Bounds on the lowest ²B₂ and ⁴B₂ levels of Li₂H⁴⁺ (isosceles triangle with apex angle 120°, R = 0.6 bohr)

Three electrons move in the continuum around fixed nuclei: Li(1) and Li(2) are each a distance R from H, at an angle of 120°, where R = 0.6. In atomic units Ĥ = h₁ + h₂ + h₃ + 1/r₁₂ + 1/r₁₃ + 1/r₂₃, with h = −∇²/2 − 3/r_Li(1) − 1/r_H − 3/r_Li(2). Energies omit the nuclear repulsion, 2·3/0.6 + 9/1.039 ≈ 18.66. The point group is C2v, with Li(1) at (0, 0.52, −0.04), H at (0, 0, 0.26) and Li(2) at (0, −0.52, −0.04). In each of the sectors ²B₂ (transforming like y) and ⁴B₂, the levels are E₀ ≤ E₁ ≤ …, with each multiplet counted once. Enclose E₀.

Bounds are rounded outwards (lower ones and ρ down, upper ones up). Percentage gaps come from the printed numbers.

The simplest bound unites the centres. With the hydrogen-like g_A = −∇²/2 − 7/r_A, h = (3/7)g_Li(1) + (1/7)g_H + (3/7)g_Li(2), so dropping the repulsion and filling each g's shells gives at least −55.125 for doublets (1s² 2s) and −36.75 for quartets (1s 2s 2p). The states of h below −1.27 are counted by the eigenvalues above 1 of its Birman–Schwinger kernel. Expanding that in 1950 Sturmians, with a bound on the rest, shows that eigenvalue number 30 is at most 0.958, so there are only 29: 12×a₁ + 7×b₂ + 7×b₁ + 3×a₂. Gaussian orbitals |i⟩ approximate those, and 3×a₁ + 2×b₂ + a₂ + b₁ more allow for correlation. Bounds on their residuals prove h ≥ Σ eᵢ|i⟩⟨i| − 1.27(1 − P), where P projects on all 36. These are the main ones used below, with their radius about the centre of charge, their mean inverse distance from each kind of centre (which shows where they sit) and their e:

orbital | √⟨r²⟩ | ⟨1/r_Li(1)⟩ | ⟨1/r_H⟩ | e
1a₁ | 0.612 | 2.06 | 2.05 | −9.968
1b₂ | 0.753 | 2.21 | 1.48 | −7.769
2a₁ | 1.03 | 1.11 | 1.42 | −4.702
1b₁ | 1.07 | 1.06 | 1.15 | −4.522
3a₁ | 1.5 | 0.88 | 0.98 | −3.706
4a₁ | 1.3 | 1.10 | 0.99 | −3.295
2b₂ | 1.8 | 0.80 | 0.70 | −2.929
3b₂ | 1.6 | 0.80 | 0.78 | −2.806
1a₂ | 1.6 | 0.80 | 0.76 | −2.786
5a₁ | 1.8 | 0.64 | 0.68 | −2.464

Without repulsion a configuration has its bare energy, the sum of its e. Bazley's projection restores part of the repulsion: by Cauchy–Schwarz, 1/r₁₂ is at least the operator that is (Q r₁₂ Q)⁻¹ on a set Q of orbital pairs and 0 elsewhere. One use of it is to split Ĥ into pairs, as half the sum of hᵢ + hⱼ + 2/rᵢⱼ. Each term is then above −15.786 (³B₂) as a triplet and −17.098 (¹A₁) as a singlet. That gives (3/4)(−15.786 − 17.098) ≥ −24.663 for doublets, which have on average 3/2 pairs of each kind, and (3/2)(−15.786) ≥ −23.679 for quartets, whose three pairs are all triplets. With the three projected repulsions kept together, a state with an electron outside P is only known to lie above the other two electrons' bound plus that electron's −1.27. That is a ceiling on the bounds, at −18.450 − 1.27 = −19.720 for doublets and −16.747 − 1.27 = −18.017 for quartets. With all pairs in Q, the sectors with the lowest bounds are:

sector | lowest configuration | bare | configurations | E₀ ≥
²B₂ | (1a₁)² 1b₂ | −9.968 − 9.968 − 7.769 = −27.705 | 3945 | −23.854
²A₁ | 1a₁ (1b₂)² | −9.968 − 7.769 − 7.769 = −25.506 | 4111 | −21.836
²B₁ | (1a₁)² 1b₁ | −9.968 − 9.968 − 4.522 = −24.458 | 3824 | −21.144
²A₂ | (1a₁)² 1a₂ | −9.968 − 9.968 − 2.786 = −22.722 | 3660 | −19.938
⁴B₂ | 1a₁ 1b₂ 2a₁ | −9.968 − 7.769 − 4.702 = −22.439 | 1815 | −19.635
⁴A₂ | 1a₁ 1b₂ 1b₁ | −9.968 − 7.769 − 4.522 = −22.259 | 1760 | −19.505
⁴A₁ | 1a₁ 1b₂ 2b₂ | −9.968 − 7.769 − 2.929 = −20.666 | 1793 | −18.496
⁴B₁ | 1a₁ 1b₂ 1a₂ | −9.968 − 7.769 − 2.786 = −20.523 | 1772 | −18.246

The next bare energies in ²B₂ are (1a₁)² 2b₂ at −22.865, (1a₁)² 3b₂ at −22.742 and 1a₁ 1b₂ 2a₁ at −22.439. The next bare energies in ⁴B₂ are 1a₁ 1b₂ 3a₁ at −21.443, 1a₁ 1b₂ 4a₁ at −21.032 and 1a₁ 1b₂ 5a₁ at −20.201. With Q limited to pairs of the lowest orbitals (44 s in all), the ceiling and the first two levels' bounds are:

orbitals | ²B₂ ceiling | E₀ ≥ | E₁ ≥ | ⁴B₂ ceiling | E₀ ≥ | E₁ ≥
2 | −19.871 | −24.229 | −21.536 | −18.103 | −21.536 | −20.540
3 | −19.864 | −24.219 | −21.524 | −18.102 | −20.539 | −20.128
4 | −19.858 | −24.213 | −21.518 | −18.102 | −20.539 | −20.128
6 | −19.825 | −24.131 | −21.485 | −18.073 | −19.816 | −19.268
9 | −19.819 | −24.095 | −20.338 | −18.066 | −19.778 | −19.261
13 | −19.815 | −24.089 | −20.332 | −18.065 | −19.754 | −19.167
29 | −19.802 | −24.056 | −20.303 | −18.056 | −19.729 | −19.134
32 | −19.757 | −23.962 | −20.244 | −18.035 | −19.684 | −19.086
36 | −19.720 | −23.854 | −20.178 | −18.017 | −19.635 | −19.048

For a normalized ψ of K symmetrized correlated Gaussians, λ = ⟨Ĥ⟩ is an upper bound and r = (Ĥ − λ)ψ is the residual. If λ < ρ ≤ E₁, then (Ĥ − E₀)(Ĥ − ρ) ≥ 0, which gives Temple's E₀ ≥ λ − ‖r‖²/(ρ − λ). Even with half its kinetic energy, h is certified to stay above −14.5. So with T the electrons' kinetic energy and any s > 0, Ĥ + c ≥ (T + s)/2 for c = 43.5 + s/2. Dividing the product by Ĥ + c discounts the residual's short wavelengths, and gives the weighted bound E₀ ≥ λ − μ(ρ + c)/(ρ − λ) for a certified μ ≥ 2⟨r|(T + s)⁻¹|r⟩. Both norms are rounded up far enough to cover the rounding of λ.

²B₂ has ρ = −20.178, s = 10 and c = 48.5:

K | λ | ‖r‖² | μ | Temple's bound | weighted bound | seconds
2 | −23.122 | 65.0 | 0.781 | −45.3 | −30.636 | 0.2
4 | −23.404 | 46.2 | 0.387 | −37.8 | −26.802 | 0.5
8 | −23.561 | 38.6 | 0.193 | −35.0 | −25.177 | 1.1
16 | −23.625 | 23.0 | 0.0771 | −30.30 | −24.259 | 2.4
32 | −23.654 | 13.8 | 0.0204 | −27.63 | −23.821 | 6.6
64 | −23.6615 | 7.68 | 0.00565 | −25.87 | −23.7075 | 24
128 | −23.66346 | 3.29 | 0.00113 | −24.608 | −23.67265 | 86

In the last row ρ − λ = 3.48546, so the weighted bound subtracts 0.00113·28.322/3.48546 ≤ 0.00919.

⁴B₂ has ρ = −19.048, s = 10 and c = 48.5:

K | λ | ‖r‖² | μ | Temple's bound | weighted bound | seconds
2 | −18.705 | 53.4 | 0.546 | no bound | no bound | 0.3
4 | −19.059 | 37.4 | 0.436 | −3419.1 | −1186.430 | 0.6
8 | −19.421 | 35.3 | 0.234 | −114.1 | −37.898 | 1.5
16 | −19.515 | 24.1 | 0.111 | −71.2 | −26.516 | 3.5
32 | −19.560 | 15.4 | 0.0343 | −49.7 | −21.534 | 9.1
64 | −19.573 | 9.10 | 0.0108 | −37.0 | −20.179 | 27
128 | −19.577 | 4.51 | 0.00254 | −28.11 | −19.719 | 91

In the last row ρ − λ = 0.529, so the weighted bound subtracts 0.00254·29.452/0.529 ≤ 0.142.

Here are the lower bounds together. In brackets is each one's gap to the best upper bound, relative to the ionization energy (the ion's ground energy, from a separate trial function, less this level's upper bound: −18.368 + 23.663 = 5.295 for ²B₂) and the mean electron repulsion (2.714 for ⁴B₂).

method | ²B₂ | ⁴B₂
united centres | −55.125 (594%) | −36.75 (633%)
bare | −27.705 (76%) | −22.439 (105%)
pairs | −24.663 (19%) | −23.679 (151%)
Bazley, 36 orbitals | −23.854 (3.6%) | −19.635 (2.1%)
Temple | −24.608 (18%) | −28.11 (314%)
weighted | −23.67265 (0.17%) | −19.719 (5.2%)
E₀ ∈ | [−23.67265, −23.66346] | [−19.635, −19.577]

⁴B₂ − ²B₂ is in [4.02846, 4.09565], and the first row whose bound on ⁴B₂ proves that order is "bare". Adding at least 18.660 for the centres puts ²B₂ above −5.013, at least 6.709 above separated ground-state Li⁺ + Li²⁺ + H⁺ (at most −(3 − 5/16)² − 9/2 ≤ −11.722, by a screened 1s² trial function). Adding at least 18.660 for the centres puts ⁴B₂ above −0.975, at least 8.525 above separated ground-state Li²⁺ + Li²⁺ + H (−9/2 − 9/2 − 1/2 = −9.5). The lowest doublet is ²B₂, as the same methods give ²A₁ ≥ −21.836, ²B₁ ≥ −21.144 and ²A₂ ≥ −19.938. The lowest quartet is ⁴B₂, as the same methods give ⁴A₂ ≥ −19.505, ⁴A₁ ≥ −18.496 and ⁴B₁ ≥ −18.246. The last trial functions have these means, which are not bounds (Σ runs over the electrons or their pairs, and equivalent centres are averaged):

state | kinetic energy | r₁₂ | Σ1/rᵢⱼ | Σ1/r_Li(1) | Σ1/r_H
²B₂ | 14.142 | 1.00 | 3.835 | 6.054 | 5.316
⁴B₂ | 13.358 | 1.28 | 2.714 | 5.171 | 4.623